Boundary terms in a cluster bound for the ionic t–V model on a chain with triangles, four-rings, pentagons and four sites per cell at n = 3/4

Spinless fermions move on an infinite one-dimensional lattice with sites A, B, C and D in each cell. Each cell's bonds, with the far end's cell offset in brackets, are of five types:
  α: A–C, A–B(1)
  β: B–C
  γ: B–D, C–D
  δ: A–A(1)
  ζ: B–C(1)
Coordination numbers are 4 for A, B and C, and 2 for D.

  H = Σ_bonds [−t T_ij + V n_i n_j] + Σ_sites ε n_i,

with T_ij = c†_i c_j + h.c. and n_i = c†_i c_i. Here t = 1 and V = 2; ε = −1 on A; ε = 1 on B, C and D. There are n = 3/4 fermions per site, or 3 per cell, and e is the ground-state energy per site.

Take the cluster A0 A1 B1 C1 D1 A2 B2 C2 D2, with sites numbered 1 to 9 in that order. Sites are named by position, so B1 is site B of cell 1. Which equalities between the means of equivalent operators raise its lower bound on e most, starting from equal weights?

Bounds are rounded outwards (lower ones down, upper ones up). Gaps and percentages come from the printed numbers.

Averaging a ground state over the lattice's symmetries keeps its energy and gives equivalent terms equal means. The equivalent sites are B ~ C. So if a cluster operator h has the same total coefficient, for each type of term, as one cell of H − μ Σ n_i, then 4e − 3μ = ⟨h⟩, which is at least the lowest level λ of h over all sectors of particle number. Each bound has its own best μ, and a cluster's means refer to a mixture of the lowest states of h with the right density. The cluster has the bonds α 13 24 27 68, β 34 78, γ 35 45 79 89, δ 12 26, ζ 38. Equal weights give
  h = −0.5(T_12 + T_13 + T_24 + T_26 + T_27 + T_34 + T_35 + T_45 + T_68 + T_78 + T_79 + T_89) − T_38 + (n_1 n_2 + n_1 n_3 + n_2 n_4 + n_2 n_6 + n_2 n_7 + n_3 n_4 + n_3 n_5 + n_4 n_5 + n_6 n_8 + n_7 n_8 + n_7 n_9 + n_8 n_9) + 2 n_3 n_8 − (1/3)(n_1 + n_2 + n_6) + 0.5(n_3 + n_4 + n_5 + n_7 + n_8 + n_9) − μ[(1/3)(n_1 + n_2 + n_6) + 0.5(n_3 + n_4 + n_5 + n_7 + n_8 + n_9)],
and e ≥ 1.0508 at μ ≈ 5.98. The largest sector has 126 states. Some of the means that should agree are (uncertified)
  n_1 0.957, n_2 0.181;
  n_3 0.410, n_4 0.931;
  T_13 0.202, T_24 0.421;
  n_1 n_3 0.379, n_2 n_4 0.122;
  T_35 0.235, T_45 −0.021;
  n_3 n_5 0.376, n_4 n_5 0.893.

Upper bounds come from trial states. Uncorrelated sites, filled at random so as to minimize just the on-site terms, have energy 83/36. A Hartree–Fock state with about equal densities on equivalent sites gives e ≤ 1.4238. A matrix-product state of bond dimension 16 gives e ≤ 1.3976. A gap is the distance from a lower bound to 1.3976, relative to the energy 83/36 − 1.3976 ≈ 0.9080 gained over the uncorrelated sites.

If operators F and G are equivalent in the lattice, a multiple of F − G may be added to h, and the best one forces ⟨F⟩ = ⟨G⟩. Below, operators are averaged over the permutations generated by (1 6)(3 8)(4 7)(5 9). For the five types of operator whose means disagree most, among simple ones on up to three orbitals, imposing just the most violated relation gives
  n_1 n_4 − n_2 n_3, with mean 0.810: e ≥ 1.3000;
  n_1 n_4 n_5 − n_2 n_3 n_5, with mean 0.780: e ≥ 1.2973;
  n_1 − n_2, with mean 0.776: e ≥ 1.2544;
  n_1 n_5 − n_2 n_5, with mean 0.745: e ≥ 1.2530;
  n_4 − n_3, with mean 0.521: e ≥ 1.2127.
Each step below makes such trials and keeps the best, reoptimizing all coefficients. An arrow is a translation, and ~ another symmetry.
step | F | G | their sites | ⟨F⟩, ⟨G⟩ before | both after | lower bound | its rise as a share of the starting gap
1 | n_1 n_4 | n_2 n_3 | A0 C1 ~ A1 B1 | 0.888, 0.078 | 0.469 | 1.3000 | 72%
2 | n_5 T_23 | n_5 T_14 | D1 A1 B1 ~ D1 A0 C1 | −0.124, −0.364 | −0.152 | 1.3254 | 7.3%
3 | n_1 T_24 | n_2 T_13 | A0 A1 C1 ~ A1 A0 B1 | 0.512, 0.163 | 0.366 | 1.3476 | 6.4%
4 | n_4 T_12 | n_3 T_12 | C1 A0 A1 ~ B1 A0 A1 | 0.255, 0.191 | 0.188 | 1.3581 | 3.0%
5 | n_4 T_13 | n_3 T_24 | C1 A0 B1 ~ B1 A1 C1 | 0.373, 0.282 | 0.300 | 1.3708 | 3.7%
6 | n_1 n_5 | n_2 n_5 | A0 D1 ~ A1 D1 | 0.849, 0.799 | 0.835 | 1.3758 | 1.4%
7 | n_4 | n_3 | C1 ~ B1 | 0.595, 0.571 | 0.571 | 1.3810 | 1.5%
8 | n_1 T_34 | n_2 T_34 | A0 B1 C1 ~ A1 B1 C1 | 0.466, 0.455 | 0.460 | 1.3817 | 0.2%
9 | T_45 | T_35 | C1 D1 ~ B1 D1 | 0.076, 0.050 | 0.062 | 1.3819 | 0.1%
10 | n_3 T_25 | n_4 T_15 | B1 A1 D1 ~ C1 A0 D1 | −0.018, −0.025 | −0.021 | 1.3821 | 0.1%
11 | T_24 | T_13 | A1 C1 ~ A0 B1 | 0.381, 0.377 | 0.381 | 1.3823 | 0.1%

Steps 1, 2, 3, 4, 5, 6, 8 and 10 bring in operators that h did not contain. Rounded to three decimals, the final certificate, at μ = 9.091, adds to h
  −0.068(n_1 n_4 − n_2 n_3) + 0.857(n_5 T_23 − n_5 T_14) + 0.493(n_1 T_24 − n_2 T_13) + 0.132(n_4 T_12 − n_3 T_12) + 0.343(n_4 T_13 − n_3 T_24) + 1.761(n_1 n_5 − n_2 n_5) + 2.178(n_4 − n_3) + 0.344(n_1 T_34 − n_2 T_34) + 0.12(T_45 − T_35) + 0.212(n_3 T_25 − n_4 T_15) + 0.318(T_24 − T_13).
With 0, 1, 2, … fermions the lowest levels are about 0.00, −6.52, −10.89, −15.42, −19.29, −21.743, −21.744, −21.744, −21.695, −20.36. The proved minimum gives e ≥ [−21.7439 + 9.091 × 3]/4 ≥ 1.3822. A separate certificate, not shown, has less rounded coefficients, and its own minimum over all particle numbers gives 1.3823.

Optimizing the weights of H's terms imposes 6 relations and gives 1.3386. Whole families add to that:
family | more relations | lower bound | share of that gap closed
+ n_k T_ij | 14 | 1.3823 | 74%
+ T_ij | 2 | 1.3789 | 68%
+ n_k n_i n_j | 4 | 1.3505 | 20%
+ n_i n_j | 2 | 1.3487 | 17%
+ the families on up to two orbitals together | 4 | 1.3806 | 71%
+ the families on up to three orbitals together | 22 | 1.3824 | 74%
The single families' largest mismatches at the optimized weights are n_5 T_23 −0.151 against n_5 T_14 −0.389; T_23 −0.154 against T_14 −0.393; n_1 n_2 n_3 0.352 against n_1 n_2 n_4 0.320; n_2 n_3 0.494 against n_1 n_4 0.462.
The last row took 0.4 s from a warm start, and the eleven chosen relations reach 99.97% of its gain over their starting point.

The gap 0.0152 of the best bound splits among the terms of H by the difference of their uncertified means:
term | coefficient per site | mean in the bound | in the best trial state | part of the gap
n_i on A | −0.25 | 0.8669 | 0.8264 | 0.0101
n_i on B and C | 0.5 | 0.5716 | 0.5901 | 0.0093
n_i on D | 0.25 | 0.9899 | 0.9933 | 0.0009
T_ij on α bonds | −0.5 | 0.3821 | 0.3693 | 0.0064
n_i n_j on α bonds | 1 | 0.4484 | 0.4359 | −0.0125
T_ij on β bonds | −0.25 | 0.4890 | 0.5701 | −0.0203
n_i n_j on β bonds | 0.5 | 0.2188 | 0.2297 | 0.0055
T_ij on γ bonds | −0.5 | 0.0607 | 0.0407 | 0.0100
n_i n_j on γ bonds | 1 | 0.5635 | 0.5848 | 0.0213
T_ij on δ bonds | −0.25 | 0.1062 | 0.2132 | −0.0268
n_i n_j on δ bonds | 0.5 | 0.7420 | 0.6628 | −0.0396
T_ij on ζ bonds | −0.25 | 0.6159 | 0.5061 | 0.0275
n_i n_j on ζ bonds | 0.5 | 0.1957 | 0.2424 | 0.0234

Result: 1.3824 ≤ e ≤ 1.3976, a gap of 1.7%. The lower bound comes from adding the families on up to three orbitals together, by a separate certificate that is not shown. The best mean-field energy found, 1.4238, is too high by 0.0262 to 0.0414.